Bound states of a network with eleven attractive vertices and two leads

The wires are AB, AD, BC, CK, DE, DF, DG, EH, GI, GJ, JK, JL of length 1. Half-infinite leads start at D and F. A continuous ψ has the energy ∫ψ′² + Σαψ(vertex)², with α = −2 at B, H and I; α = −1 at A, C, D, E, F, G, J and K; α = 0 at L. Count the levels λ = −κ² below the continuum, and bound them.

Bounds on λ and κ are rounded outwards (lower ones down, upper ones up), and for the supersolution κ coth κℓ is rounded down and κ/sinh κℓ up. Percentages and factors come from the printed bounds, and are rounded up.

For given vertex values, named after the vertices, the least energy is approached with ψ linear on the wires and nearly constant on the leads:

A² + C² + 3D² + E² + 2G² − H² − I² + 2J² + K² + L² − 2AB − 2AD − 2BC − 2CK − 2DE − 2DF − 2DG − 2EH − 2GI − 2GJ − 2JK − 2JL
= −(H + E)² + 2(E − D/2)² − (I + G)² + (L − J)² + (A − B − D)² − (B + C + D)² + 2(C + D/2 − K/2)² + 3(G − D/3 − J/3)² + (2/3)(J − D/2 − 3K/2)² − K² + (3/2)(D − 2F/3)² − (2/3)F².

With five negative squares, there are exactly five negative levels.

Cutting every wire at its midpoint lowers all levels, and forcing ψ = 0 at a vertex's neighbours raises the lowest. Either way, each attractive vertex is left at the centre of a star, whose κ solves one equation.

vertex | cut star | pinned star
A, C, E, K | κ[2 tanh(κ/2)] = 1, κ ≤ 1.044 | unbound: Σ1/ℓ = 2 ≥ 1
B | κ[2 tanh(κ/2)] = 2, κ ≤ 1.544 | unbound: Σ1/ℓ = 2 ≥ 2
D | κ[1 + 4 tanh(κ/2)] = 1, κ ≤ 0.504 | unbound: Σ1/ℓ = 4 ≥ 1
F | κ[1 + tanh(κ/2)] = 1, κ ≤ 0.739 | unbound: Σ1/ℓ = 1 ≥ 1
G, J | κ[3 tanh(κ/2)] = 1, κ ≤ 0.84 | unbound: Σ1/ℓ = 3 ≥ 1
H, I | κ[tanh(κ/2)] = 2, κ ≤ 2.4 | κ[coth(κ)] = 2, κ ≥ 1.91

So −5.76 ≤ λ₁ ≤ −3.64.

For given vertex values, the least energy plus κ²∫ψ² is a quadratic form. Its matrix Q has the diagonal α + κ×(leads) + Σκ coth κℓ and the off-diagonals −κ/sinh κℓ. At κ = 2.03, (κ coth κℓ, κ/sinh κℓ) is (2.101, 0.543) for ℓ = 1. Rounded down and applied to (1, 1, 1, 1, 4, 1, 1, 22, 6, 1, 1, 1), Q gives

A: 3.202×1 − 0.543×(1 + 1) = 2.116
B: 2.202×1 − 0.543×(1 + 1) = 1.116
C: 3.202×1 − 0.543×(1 + 1) = 2.116
D: 9.434×1 − 0.543×(1 + 4 + 1 + 1) = 5.633
E: 3.202×4 − 0.543×(1 + 22) = 0.319
F: 3.131×1 − 0.543×1 = 2.588
G: 5.303×1 − 0.543×(1 + 6 + 1) = 0.959
H: 0.101×22 − 0.543×4 = 0.05
I: 0.101×6 − 0.543×1 = 0.063
J: 5.303×1 − 0.543×(1 + 1 + 1) = 3.674
K: 3.202×1 − 0.543×(1 + 1) = 2.116
L: 2.101×1 − 0.543×1 = 1.558

Such a positive vector with no negative row (a supersolution) makes Q positive semidefinite, so λ₁ ≥ −4.1209. In general Q has one negative pivot for each level below −κ². Take the pivots from A to L.

At κ = 2.022 they are 3.19, 2.10, 3.05, 9.30, 3.16, 3.08, 5.25, 4.7×10⁻⁵, 0.030, 5.09, 3.03, 2.03, and at 2.021 the negative one is H's −0.0010, so −4.0885 ≤ λ₁ ≤ −4.0844.
At κ = 1.985 they are 3.12, 2.02, 2.97, 9.13, 3.09, 3.01, 5.15, −0.039, 0.0014, 2.50, 2.89, 1.93, and at 1.984 the negative ones are H's −0.040 and J's −4.1, so −3.9403 ≤ λ₂ ≤ −3.9362.
At κ = 1.167 they are 1.83, 0.482, 0.492, 4.52, 1.69, 1.43, 3.08, −0.970, −0.792, 3.10, 0.044, 0.125, and at 1.166 the negative ones are H's −0.97, I's −0.79 and L's −4.4, so −1.3619 ≤ λ₃ ≤ −1.3595.
At κ = 0.518 they are 1.18, −0.603, 2.69, 3.53, 0.917, 0.273, 1.53, −2.41, −1.45, 1.92, 0.303, 0.0033, and at 0.517 the negative ones are B's −0.60, H's −2.4, I's −1.5 and L's −0.0023, so −0.2684 ≤ λ₄ ≤ −0.2672.
At κ = 0.368 they are 1.09, −0.788, 2.30, 3.13, 0.784, −0.011, 17.5, −0.323, 0.828, 0.077, −40.2, 0.0026, and at 0.367 the negative ones are B's −0.79, F's −0.013, H's −0.35, J's −0.35 and L's −0.022, so −0.13543 ≤ λ₅ ≤ −0.13468.

Against those upper bounds, κ² of the deepest cut stars overstates the binding energies by at most 42%, 47%, 76%, a factor of 4.1 and a factor of 8.1, and the supersolution, with κ set just above the numerical ground state's, overstates the first by at most 0.90%.

With R the inverse of the zero-energy form's matrix, changing one α by −1/Rᵥᵥ makes that form singular, and a level passes through zero.

vertex | α | Rᵥᵥ | the count becomes
A | −1 | 1/4 | 6 for α < −5
B | −2 | −3/4 | 4 for α ≥ −2/3
C | −1 | 1/4 | 6 for α < −5
D | −1 | 0 | 5 for every α
E | −1 | 1/2 | 6 for α < −3
F | −1 | −3/2 | 4 for α ≥ −1/3
G | −1 | 1/4 | 6 for α < −5
H | −2 | −1/2 | 4 for α ≥ 0
I | −2 | −3/4 | 4 for α ≥ −2/3
J | −1 | −3/4 | 4 for α ≥ 1/3
K | −1 | −1 | 4 for α ≥ 0
L | 0 | 1/4 | 6 for α < −4